One qubit and two modes with longitudinal and rotating-wave coupling

With Pauli matrices X, Y, Z and untruncated oscillators a and b, in units of a's quantum,
H = 0.25Z + a†a + b†b + 0.8Z(a + a†) + [(0.5X − 0.5iY)b† + h.c.].
Bound the ground energy E from below, by sums of squares and by constraints on the ground state's moments.

Bounds are rounded outwards (lower ones down, upper ones up). Gaps and percentages come from the printed numbers.

H is real and commutes with Z(−1)^(b†b). A Ritz state with up to 10 quanta gives E ≤ −0.88999999, which is S ≈ 0.640 below the uncoupled level at −0.250. Dropping the squares A†A with A = 0.8Z + a and A†A with A = 0.5X − 0.5iY + b leaves −1.14 − 0.25Z, so E ≥ −1.3900, a gap of 0.78 S.

Any other squares A†A may be dropped too, if what remains acts on the qubit alone. Letting A combine a, a†, b, b† and qubit operators of the same symmetry gives −1.2477, closing 28% of that gap. Further terms in A, the best pair first, with the runners-up in brackets:
Xb and Xb†: −1.0086, 76% closed (in their place, the pair with iYb would reach about −1.0086 and that with Xa −1.0086).
iYb and iYb†: −0.9262, 93% closed (in their place, the pair with Za would reach about −0.9439 and that with iYa −0.9685).
Za and Za†: −0.89000001, 99.999996% closed (in their place, the pair with Xa would reach about −0.92618697 and that with iYa −0.92618697).

Pruned and rounded, such a certificate is H = R + Σ Qᵢⱼvᵢ†vⱼ, with Q positive semidefinite and given by its lower triangle:
v = (1, Z, a, a†, Za, Za†, Xb, Xb†, iYb, iYb†),
Q = [0.378; 0.057, 0.378; −0.064, 0.336, 0.467; 0.064, 0.064, 0, 0.033; 0.336, −0.064, −0.032, 0, 0.467; 0.064, 0.064, 0, 0.032, 0, 0.033; 0.18, 0.18, 0, 0.087, 0, 0.087, 0.467; 0.07, −0.07, −0.087, 0, 0.087, 0, 0, 0.033; 0.18, 0.18, 0, 0.087, 0, 0.087, 0.033, 0, 0.467; −0.07, 0.07, 0.087, 0, −0.087, 0, 0, −0.033, 0, 0.033].
Expanding reproduces H's terms with oscillators, here up to adjoints:
Za: 0.336 + 0.064 + 0.336 + 0.064 = 0.8
Xb: 0.18 + 0.07 + 0.18 + 0.07 = 0.5
iYb: 0.18 + 0.07 + 0.18 + 0.07 = 0.5
a†a: 0.467 + 0.033 + 0.467 + 0.033 = 1
b†b: 0.467 + 0.033 + 0.467 + 0.033 = 1
a: −0.064 + 0.064 − 0.064 + 0.064 = 0
Za†a: −2·0.032 + 2·0.032 = 0
Xab: −0.087 + 0.087 − 0.087 + 0.087 = 0
iYab: −0.087 + 0.087 − 0.087 + 0.087 = 0
Zb†b: −2·0.033 + 2·0.033 = 0
What remains is R = −0.888 + 0.006Z, whose lowest eigenvalue gives E ≥ −0.894. This short version closes 99% of the first gap.

Allowing every A that is linear in the oscillators is the same as minimizing ⟨H⟩ over moments of degree 2 with all ⟨A†A⟩ ≥ 0, and gives −0.89000001. An eigenstate also has ⟨[H, O]⟩ = 0.
A ground state has ⟨O†[H, O]⟩ ≥ 0 as well, since O cannot lower its energy. The cases that limit the fourth moments are
O = a²: ⟨1.6Za†²a + 2a†²a²⟩ ≤ 0.
O = ab: ⟨0.5Xa†b†a − 0.5iYa†b†a + 0.8Za†b†b + 2a†b†ab⟩ ≤ 0.
O = b²: ⟨Xb†²b − iYb†²b + 2b†²b²⟩ ≤ 0.

With O running over the products whose commutator fits the degree, and ⟨Oᵢ†[H, Oⱼ]⟩ a positive matrix, these constraints leave the bound at −0.89000001, a gap of 3.1e-8 S, both at degree 2 (17 moments, 20 ms) and at degree 4 (75 moments, 60 ms). The solver's residuals are bounded with the ground state's ‖aᵏψ‖ ≤ 0.8ᵏ and ‖bᵏψ‖ ≤ 1, which follow from taking those powers for O. Maximizing ⟨H⟩ under all the constraints gives E ≤ −0.8899999 with no trial state.

With ⟨H⟩ held below the Ritz bound, the squares and commutators of degree 4, with the limits on fourth moments, enclose these moments of the equal mixture of ground states:
moment | optimum with squares of degree 2 (uncertified) | proved
⟨Z⟩ | −1.000 | [−1.0000, −0.9999]
⟨Za⟩ | −0.800 | [−0.8001, −0.7999]
⟨Xb⟩ | within 1e-4 of 0 | [−0.0001, 0.0001]
⟨iYb⟩ | within 1e-4 of 0 | [−0.0001, 0.0001]
⟨a²⟩ | 0.640 | [0.6399, 0.6401]
⟨a†a⟩ | 0.640 | [0.6399, 0.6401]
⟨b†b⟩ | within 1e-4 of 0 | [−0.0001, 0.0001]